Casimir inequalities for the spin-(½, ½, 1, ½, ½) Heisenberg kagome strip

Each cell n ∈ ℤ has spins aₙ, bₙ, cₙ, dₙ and fₙ of lengths ½, ½, 1, ½ and ½ (ħ = 1), and

H = Σₙ [aₙ·cₙ + bₙ·cₙ + cₙ·dₙ + cₙ·fₙ + 2 (aₙ·dₙ + bₙ·fₙ) + dₙ·aₙ₊₁ + fₙ·bₙ₊₁].

Bound the ground-state energy per cell, e, in exact rationals by adding angular momenta.

Bounds and percentage ranges are rounded outwards (lower ends down, upper ends up). The gap and percentages come from the printed bounds.

Averaged over n, let x = ⟨aₙ·cₙ + bₙ·cₙ + cₙ·dₙ + cₙ·fₙ⟩/4, y = ⟨aₙ·dₙ + bₙ·fₙ⟩/2 and z = ⟨dₙ·aₙ₊₁ + fₙ·bₙ₊₁⟩/2, so that e = 4x + 4y + 2z. A block here is two groups of spins, with one coupling inside each and one between them. The pairs in a group of total length A add up to [A(A + 1) − Σs(s + 1)]/2, and groups of lengths A ≥ B have a scalar product in [−B(A + 1), AB]. A block's lowest level, averaged over its images under the lattice's symmetries, is a linear inequality on the means, and a linear program combines these.

Single bonds give x ≥ −1, y ≥ −3/4 and z ≥ −3/4, so e ≥ −4 − 3 − 3/2 = −17/2 = −8.5.

Blocks of three spins:
- With a₁ + d₁ of length 0 or 1, c₁·(a₁ + d₁) + 2 a₁·d₁ is at least 0 − 3/2 = −3/2 or −2 + 1/2 = −3/2, so x + y ≥ −3/4 (the last optimum had −7/4).
Then e = 4(x + y) + 2z ≥ −3 − 3/2 = −9/2 = −4.5. An optimal point is x = −1/2, y = −1/4, z = −3/4. Such blocks of four, five or six gain nothing in x, y and z alone.

Bring in the uncoupled p = ⟨aₙ·aₙ₊₁ + bₙ·bₙ₊₁ + dₙ·dₙ₊₁ + fₙ·fₙ₊₁⟩/4, which must cancel in the end:
- With a₁ + d₁ of length 0 or 1, 2 (a₁ + d₁)·(c₁ + a₂) + 5 a₁·d₁ is at least 0 − 15/4 = −15/4 or −5 + 5/4 = −15/4, so 4x + 5y + 2z + 2p ≥ −15/4.
- With d₁ + a₂ of length 0 or 1, −2 a₁·(d₁ + a₂) + d₁·a₂ is at least 0 − 3/4 = −3/4 or −1 + 1/4 = −3/4, so −2y + z − 2p ≥ −3/4.
- a₁·a₂ ≤ ½×½, so p ≤ 1/4.
Then e = (4/5)(x + y) + (4/5)(4x + 5y + 2z + 2p) + (2/5)(−2y + z − 2p) − (4/5)p ≥ −3/5 − 3 − 3/10 − 1/5 = −41/10 = −4.1. An optimal point is x = −3/5, y = −3/20, z = −11/20, p = 1/4.

Bring in the uncoupled q = ⟨cₙ·aₙ₊₁ + cₙ·bₙ₊₁ + dₙ·cₙ₊₁ + fₙ·cₙ₊₁⟩/4, which must cancel in the end:
- With a₁ + c₁ + a₂ of length 0, 1 or 2, 4 d₁·(a₁ + c₁ + a₂) + a₁·c₁ + a₁·a₂ + c₁·a₂ is at least 0 − 7/4 = −7/4, −4 − 3/4 = −19/4 or −6 + 5/4 = −19/4, so 5x + 4y + 4z + p + q ≥ −19/4.
- With a₁ + c₁ of length ½ or 3/2, −3 a₂·(a₁ + c₁) + a₁·c₁ is at least −3/4 − 1 = −7/4 or −9/4 + 1/2 = −7/4, so x − 3p − 3q ≥ −7/4.
Then e = (4/5)(x + y) + (2/5)(4x + 5y + 2z + 2p) + (3/10)(5x + 4y + 4z + p + q) + (1/10)(x − 3p − 3q) − (4/5)p ≥ −3/5 − 3/2 − 57/40 − 7/40 − 1/5 = −39/10 = −3.9. An optimal point is x = −2/5, y = −7/20, z = −9/20, p = 1/4, q = 1/5.

All two-group blocks of up to six among seven consecutive spins (ordered a₁, b₁, c₁, d₁, f₁, a₂, …), with 12 unknowns, stay at −39/10. The uncoupled p and q were picked with hindsight, by trying subsets of the means in this program's certificate.

From above, take products of blocks in which two groups at full length are coupled to their least total spin. The projection theorem gives the moments, and a bond between blocks has their product. Periods of 1 and 2 cells were searched.
- Single spins, repeated every cell: point a₁, b₁ up and c₁, d₁, f₁ down. Then x = (−2×1/2 + 2×1/2)/4 = 0, y = −1/4 and z = −1/4, so e ≤ −3/2 = −1.5.
- Pairs, repeated every cell: couple a₁ with d₁ to a singlet, so that ⟨a₁·d₁⟩ = −3/4; likewise b₁ with f₁; point c₁ up. Then x = 0, y = −3/4 and z = 0, so e ≤ −3.
- Up to five spins: nothing lower was found.

Numerically, weighted clusters of 11 spins certify e ≥ −3.479 (0.3 s for the best cluster tried), and a matrix-product state of bond dimension 32 certifies e ≤ −3.324 (2 s). The gap between the rational bounds −39/10 and −3 is 0.900, about 27% of |e| ≈ 3.324. By the numerical bounds, the rational lower bound's own error is 46 to 64% of that gap.

The matrix-product state has x = −0.3762, y = −0.3133, z = −0.2830, p = 0.1086 and q = 0.0522 (uncertified). Its excess over −39/10, which includes its own error, is the sum of each inequality's slack times its multiplier:

inequality | slack | multiplier | product
x + y ≥ −3/4 | 0.0605 | 4/5 | 0.0484
4x + 5y + 2z + 2p ≥ −15/4 | 0.3299 | 2/5 | 0.1320
5x + 4y + 4z + p + q ≥ −19/4 | 0.6446 | 3/10 | 0.1934
x − 3p − 3q ≥ −7/4 | 0.8914 | 1/10 | 0.0891
p ≤ 1/4 | 0.1414 | 4/5 | 0.1131

These products, from the rounded means, add up to 0.5760.

With coupling J on the x and z bonds, e = 4Jx + 4y + 2Jz. Keep to coupled pairs. Other blocks then matter too:
- d₁·(a₁ + a₂) ≥ −½×(1 + 1), so y + z ≥ −1.
- d₁·(c₁ + a₂) ≥ −½×(3/2 + 1), so x + z ≥ −5/4.
- c₁·(a₁ + b₁ + d₁ + f₁) ≥ −1×(2 + 1), so x ≥ −3/4.

J | optimal x, y, z | e ≥
0 to 2/3 | 0, −3/4, −1/4 | −3 − (1/2)J
2/3 to 2 | −1/2, −1/4, −3/4 | −1 − (7/2)J
2 to 8 | −3/4, 0, −1/2 | −4J